LiB⁷⁺ at a bond length of 3, lowest π state: a moment bootstrap for the energy, and which identities to add

An electron moves around two fixed nuclei on the z axis: A, of charge 5, at z = −1.5, and B, of charge 3, at z = 1.5. The boron nucleus is A, not B. The electron's distances are a from A and b from B. E is the lowest level with angular momentum 1 about the z axis. In atomic units, without the constant Coulomb energy between A and B,
  H = −∇²/2 + V, with V = −5/a − 3/b.
A large variational calculation gives E ≈ −4.11146 (computed), and the continuum for this symmetry starts at 0. The task is to prove a lower bound without a basis set.

The configurations are |a − b| ≤ 3 ≤ a + b. Let c = (a² + b² − 9)/(2ab), the cosine of the angle between the directions to A and B. The lowest state is unique and has no nodes beyond those that its symmetry forces, so it is χ times a function of a and b, where χ = x + iy. As ∇²χ = 0, ∇²(χf) = χΔf, where Δf = ∇²f + 2∇χ·∇f/χ. Then
  |∇a|² = 1, |∇b|² = 1, ∇a·∇b = c, Δa = 4/a, Δb = 4/b.

Let ψ be the lowest state, ⟨X⟩ the mean of X with weight |ψ|², and g = ∇ ln(ψ/χ). For any function f, ⟨f(H − E)⟩ = 0, which after integrating by parts reads
  ⟨f|g|²/2 + f(V − E) − Δf/4⟩ = 0.
For any vector field Y, integrating by parts gives
  ⟨Y·g + div Y/2⟩ = 0,
where div includes the weight |χ|², so that div(h∇v) = ∇h·∇v + hΔv. Here Y and ∇f must stay bounded near the charges, have no jumps, and grow at most like a power, so that no boundary term is left. The bootstrap keeps a few of these identities, forgets that they come from a wave function, and allows any probability distribution of the configuration and of g that satisfies them. The bound is the lowest energy of any allowed distribution. An identity that this distribution already satisfies can't improve it alone. One that it violates may not either, if other distributions tie with it. To prove a bound, add the identities with multipliers, so that f and Y become sums. Completing the square in g gives
  ⟨f(V − E) − Δf/4 + div Y/2 − |Y|²/(2f)⟩ ≤ 0, provided that f ≥ 0.
So if the function in these brackets is nowhere negative with E₀ in place of E, then (E − E₀)⟨f⟩ ≥ 0, and E ≥ E₀. “Proved” means that this was verified rigorously for all configurations by Bernstein subdivision. Proved bounds are rounded down, and the gaps and their percentages come from the bounds and E as printed. Limits are for ε → 0⁺, and a vanishing probability can still add to a mean that is large there. The distributions are rounded, so they meet even the kept identities only to within about 3% of their terms.

Each round scans a list of 17 simple identities for single additions, taking each f with its matching Y. It also looks for groups, by adding all the identities up to some degree and, if they gain, dropping the least useful in turn. It sets aside additions that gain too little, are numerically doubtful, or would bring more than 6 new identities or 17 in all. Of the rest it keeps the one with the largest estimate of ln(old gap/new gap)/(n + 1), even if another has a better bound. Here n is the number of identities added, and the gap is to the computed E. Any other additions shown are picked afterwards, and only if their bounds are worse and don't nearly tie. The tests on the distributions also come afterwards, and play no part in the choice.

Start with (1), (2) and (3):
  (1) f = 1: ⟨|g|²⟩/2 − 5⟨1/a⟩ − 3⟨1/b⟩ − E = 0.
  (2) Y = ∇a: ⟨∇a·g⟩ + 2⟨1/a⟩ = 0.
  (3) Y = ∇b: ⟨∇b·g⟩ + 2⟨1/b⟩ = 0.
With f = 1 and Y = 2.5∇a + 1.5∇b, E ≥ −8 is proved, which leaves a gap of 3.9 to the computed E.
The allowed distribution with the lowest energy is about this one (computed), which no wave function has:
  probability 1 at a = 1, b = 4 (on the axis, on the side of A), with g = −2.5∇a − 1.5∇b
  probability 1.8ε at a = 3 + ε, b = ε (at B), with g = −2.5∇a − 1.5∇b
  probability ε at a = ε, b = 3 + ε (at A), with g = −2.5∇a − 1.5∇b

Round 1. Some of the candidate identities, tested on this distribution with E = −8:
  (4) f = b²: ⟨b²|g|²⟩/2 − 5/2 − 5⟨b²/a⟩ − 3⟨b⟩ − E⟨b²⟩ = 0.
    Here the left side is 128 − 3 − 125 − 12 + 128 ≈ 116.
  (5) Y = b²∇a: ⟨b²∇a·g⟩ + 2⟨b²/a⟩ + ⟨bc⟩ = 0.
    Here the left side is −64.0 + 50.0 + 4.0 ≈ −10.0.
  (6) Y = b²∇b: ⟨b²∇b·g⟩ + 3⟨b⟩ = 0.
    Here the left side is −64.0 + 12.0 ≈ −52.0.
  (7) f = b: ⟨b|g|²⟩/2 − ⟨1/b⟩ − 3 − 5⟨b/a⟩ − E⟨b⟩ = 0.
    Here the left side is 32.0 − 2.1 − 3.0 − 35.0 + 32.0 ≈ 23.9.
  (8) Y = b∇a: ⟨b∇a·g⟩ + 2⟨b/a⟩ + ⟨c⟩/2 = 0.
    Here the left side is −16.0 + 14.0 + 0.5 ≈ −1.5.
  (9) Y = a∇a: ⟨a∇a·g⟩ + 5/2 = 0.
    Here the left side is −4.00 + 2.50 ≈ −1.50.
  (10) f = a: ⟨a|g|²⟩/2 − ⟨1/a⟩ − 5 − 3⟨a/b⟩ − E⟨a⟩ = 0.
    Here the left side is 8.0 − 2.0 − 5.0 − 17.0 + 8.0 ≈ −8.0.
  (11) Y = a∇b: ⟨a∇b·g⟩ + 2⟨a/b⟩ + ⟨c⟩/2 = 0.
    Here the left side is −4.0 + 11.3 + 0.5 ≈ 7.8.
  (12) Y = b∇b: ⟨b∇b·g⟩ + 5/2 = 0.
    Here the left side is −16.0 + 2.5 ≈ −13.5.
Adding identities to those kept so far would give (computed):
  (4), (5) and (6): E ≥ −4.34
  (9), (10) and (11): E ≥ −4.53
  (7), (8), (9) and (12): E ≥ −4.18
Keep (7), (8), (9) and (12). Leaving one of them out would give, for example (computed):
  (7), (8) and (9) alone: E ≥ −4.52
  (7), (8) and (12) alone: E ≥ −4.34
With f = 1 + 1.07b and Y = (−0.252 − 0.14a + 3.6b)∇a + (2.75 − 0.5b)∇b, E ≥ −4.178 is proved, which leaves a gap of 0.067.
The allowed distribution with the lowest energy is about this one (computed), which no wave function has:
  probability 0.854 at a = 0.9, b = 3.11 (on the side of A), with g = −2.5∇a − 0.28∇b
  probability 0.069 at a = 4.1, b = 1.1 (on the axis, on the side of B), with g = −1.44∇a − 1.01∇b
  probability 0.047 at a = 2.65, b = 0.35 (between A and B, on the side of B), with g = −0.46∇a − 1.87∇b
  probability 0.03 at a = 0.15, b = 2.85 (between A and B, on the side of A), with g = −2.47∇a − 0.33∇b

Round 2. Some of the candidate identities, tested on this distribution with E = −4.178:
  (11) as above.
    Here the left side is −1.58 + 1.72 + 0.11 ≈ 0.25.
  (13) f = a²: ⟨a²|g|²⟩/2 − 5/2 − 3⟨a²/b⟩ − 5⟨a⟩ − E⟨a²⟩ = 0.
    Here the left side is 6.13 − 2.50 − 6.66 − 5.90 + 9.12 ≈ 0.19.
  (14) Y = a²∇a: ⟨a²∇a·g⟩ + 3⟨a⟩ = 0.
    Here the left side is −4.16 + 3.54 ≈ −0.62.
  (15) Y = a²∇b: ⟨a²∇b·g⟩ + 2⟨a²/b⟩ + ⟨ac⟩ = 0.
    Here the left side is −3.96 + 4.44 + 0.36 ≈ 0.84.
  (10) as above.
    Here the left side is 3.56 − 1.18 − 5.00 − 2.59 + 4.93 ≈ −0.28.
Adding identities to those kept so far would give (computed):
  (11): E ≥ −4.167
  (10) and (11): E ≥ −4.152
  (13), (14) and (15): E ≥ −4.134
Keep (13), (14) and (15). Leaving one of them out would give, for example (computed):
  (13) and (14) alone: E ≥ −4.175
  (13) and (15) alone: E ≥ −4.141
With f = 1 + 1.02b + 0.014a² and Y = (1.754 + 0.1a + 2.8b − 0.16a²)∇a + (0.908 + 0.008b + 0.2a²)∇b, E ≥ −4.135 is proved, which leaves a gap of 0.024.
The allowed distribution with the lowest energy is about this one (computed), which no wave function has:
  probability 0.896992 at a = 0.99, b = 3.14 (on the side of A), with g = −2.49∇a − 0.27∇b
  probability 0.085 at a = 1.1, b = 1.9 (between A and B, on the side of A), with g = −2.37∇a − 0.39∇b
  probability 0.016 at a = 2.55, b = 0.45 (between A and B, on the side of B), with g = −1.44∇a − 1.43∇b
  probability 0.002 at a = 5, b = 2 (on the axis, on the side of B), with g = −1.14∇a − 1.75∇b
  probability 0.000008 at a = 50, b = 50 (in the midplane), with g = 2.91∇a − 5.76∇b
  probability 0.25ε at a = ε, b = 3 + ε (at A), with g = −2.5∇a − 0.23∇b
  probability 0.14ε² at a = 1/ε, b = 1/ε + 3 (far away, on the axis, on the side of A), with g = 11.4∇a − 14.3∇b

Round 3. Some of the candidate identities, tested on this distribution with E = −4.135:
  (10) as above.
    Here the left side is 3.19 − 1.24 − 5.00 − 1.28 + 4.27 ≈ −0.06.
  (11) as above.
    Here the left side is −0.739 + 0.855 + 0.083 ≈ 0.199.
Adding identities to those kept so far would give (computed):
  (10) and (11): E ≥ −4.1239
Keep (10) and (11). Leaving one of them out would give, for example (computed):
  (11) alone: E ≥ −4.1306
  (10) alone: E ≥ −4.1319
With f = 1 − 0.25a + 0.399b + 0.006a² and Y = (2.1292 − 0.623a + 1.08b − 0.04a²)∇a + (0.363 + 0.13a − 0.005b + 0.03a²)∇b, E ≥ −4.1243 is proved, which leaves a gap of 0.013.
The allowed distribution with the lowest energy is about this one (computed), which no wave function has:
  probability 0.802 at a = 0.89, b = 2.91 (on the side of A), with g = −2.41∇a − 0.25∇b
  probability 0.1 at a = 1.74, b = 4.74 (on the axis, on the side of A), with g = −2.44∇a − 0.27∇b
  probability 0.064 at a = 3, b = 1 (on the side of B), with g = −1.39∇a − 1.45∇b
  probability 0.034 at a = 0.16, b = 3.16 (on the axis, on the side of A), with g = −2.45∇a − 0.17∇b

Round 4. Some of the candidate identities, tested on this distribution with E = −4.1243:
  (4) as above.
    Here the left side is 29.7 − 2.5 − 55.3 − 8.9 + 38.9 ≈ 1.9.
  (5) as above.
    Here the left side is −23.5 + 22.1 + 0.7 ≈ −0.7.
  (6) as above.
    Here the left side is −9.61 + 8.94 ≈ −0.67.
  (16) Y = ab∇b: ⟨ab∇b·g⟩ + 5⟨a⟩/2 + ⟨bc⟩/2 = 0.
    Here the left side is −3.37 + 2.71 + 0.35 ≈ −0.31.
  (17) Y = ab∇a: ⟨ab∇a·g⟩ + 5⟨b⟩/2 + ⟨ac⟩/2 = 0.
    Here the left side is −7.63 + 7.45 + 0.12 ≈ −0.06.
Adding identities to those kept so far would give (computed):
  (4), (5) and (6): E ≥ −4.1217
  (6): E ≥ −4.1234
  (16): E ≥ −4.1226
  (16) and (17): E ≥ −4.1215
  (17): no gain (meaning under about 1% of what is left to gain)
  (5): E ≥ −4.1228
Keep (16) and (17). With f = 1 − 0.23a + 0.255b + 0.006a² and Y = (2.2013 − 0.647a + 0.7b − 0.015a² + 0.02ab)∇a + (0.2293 + 0.2a + 0.005b + 0.005a² − 0.026ab)∇b, E ≥ −4.1218 is proved, which leaves a gap of 0.010.
One more round was tried, but did not end in a better proved bound.

With 14 identities, the gap is 0.27% of the first one, and 0.25% of the binding energy.